Certified correlations of a spin-(½, ½, 1) Heisenberg strip with three sites and six squares per cell

Each cell n ∈ ℤ has spins aₙ, bₙ and cₙ of lengths ½, ½ and 1 (ħ = 1), and

H = Σₙ [aₙ·bₙ + aₙ·cₙ + aₙ·aₙ₊₁ + bₙ·bₙ₊₁ + bₙ·cₙ₊₁ + cₙ·bₙ₊₁].

Bound the mean of O = bₙ·bₙ₊₁, averaged over n, in every ground state, and then other correlations.

Bounds, including those on probabilities, are rounded outwards (lower ones down, upper ones up). Widths and probabilities come from the printed bounds.

The spectrum of O runs from −0.75 to 0.25. A matrix-product state of bond dimension χ = 48 has energy at most U = −2.8916 per cell. A ground state of H is a trial state for H + tΣₙO, so if that operator's energy is at least L(t), then t⟨O⟩ ≥ L(t) − U.

For t = 2, that operator is the sum of the translates of

K = a₂·b₂ + 0.5 a₂·c₂ + 0.5 a₃·c₃ + a₂·a₃ + 3 b₂·b₃ + b₂·c₃ + c₁·b₂.

The lowest sectors of K begin at −3.709 for total spin 0, −4.1024 for 1 and −3.989 for 2. So ⟨O⟩ ≥ (−4.103 + 2.8916)/2 ≥ −0.606.

For t = −2, take

K = 0.34 a₂·b₂ + 0.66 a₃·b₃ + 0.22 a₂·c₂ + 0.78 a₃·c₃ + a₂·a₃ − b₂·b₃ + b₂·c₃ + 0.94 c₁·b₂ + 0.06 c₂·b₃.

The lowest sectors of K begin at −2.823 for total spin 0, −2.828 for 1 and −2.723 for 2. So ⟨O⟩ ≤ (−2.828 + 2.8916)/(−2) ≤ −0.031.

Averaged over translations, any state's density matrix on the consecutive sites b₁, c₁, a₂, b₂, c₂, a₃, b₃, c₃, a₄ (written b₁…a₄) has equal marginals on its first and last six spins. Minimizing the energy over all such matrices, at round values of t picked with hindsight from the optimization below, gives:

t | L(t) | ⟨O⟩
−2 | −2.685 | ≤ −0.103
−1 | −2.774 | ≤ −0.117
−0.5 | −2.871 | ≤ −0.041
1 | −3.300 | ≥ −0.409
2 | −3.650 | ≥ −0.380
5 | −4.854 | ≥ −0.393

With t optimized for each side, and shown rounded, the interval closes as follows. Each row rests on separate certificates, which are not printed. Widths are fractions of the operator's spectral range.

best cluster tried of each length, by L(0) | L(0) | best t (lower, upper) | ⟨O⟩ | width | time
a₁…c₂ | −3.539 | 4.57, −4.1 | −0.664 to 0.150 | 81% | 0.1 s
c₁…c₃ | −3.104 | 2.06, −1.538 | −0.589 to −0.071 | 52% | 0.1 s
b₁…c₃ | −3.035 | 3.0, −1.44 | −0.394 to −0.094 | 30% | 0.3 s
b₁…a₄ | −2.996 | 2.37, −1.275 | −0.379 to −0.124 | 26% | 1 s

Without any U, b₁…a₄ allows −0.501 to 0.25; with U = −2.24999 (χ = 1), −0.482 to 0.165; with U = −2.533 (χ = 2), −0.456 to 0.067; with U = −2.796 (χ = 4), −0.410 to −0.059; with U = −2.869 (χ = 8), −0.388 to −0.107.

The same method bounds other means. The last two columns, from the density matrix that gives L(0) and from the trial state, are uncertified.

operator | spectral range | proved on b₁…a₄ | width | at L(0) | trial state
aₙ·bₙ | 1 | −0.417 to −0.144 | 27% | −0.283 | −0.288
aₙ·cₙ | 1.5 | −0.947 to −0.563 | 26% | −0.795 | −0.772
aₙ·aₙ₊₁ | 1 | −0.412 to −0.134 | 28% | −0.294 | −0.284
bₙ·bₙ₊₁ | 1 | −0.379 to −0.124 | 26% | −0.271 | −0.263
bₙ·cₙ₊₁ | 1.5 | −0.859 to −0.437 | 28% | −0.672 | −0.642
bₙ·cₙ | 1.5 | 0.313 to 0.5 | 12% | 0.469 | 0.461
cₙ·aₙ₊₁ | 1.5 | 0.293 to 0.498 | 14% | 0.440 | 0.427
bₙ·aₙ₊₁ | 1 | 0.146 to 0.25 | 10% | 0.227 | 0.224
cₙ·cₙ₊₁ | 3 | −1.286 to −0.581 | 24% | −1.069 | −0.957

These averages over n have consequences. The spins aₙ and cₙ are entangled for at least some n, as −0.563 < −0.5, the limit for separable states. The spins bₙ and cₙ₊₁ add up to ½ with mean probability 62.4 to 90.6%.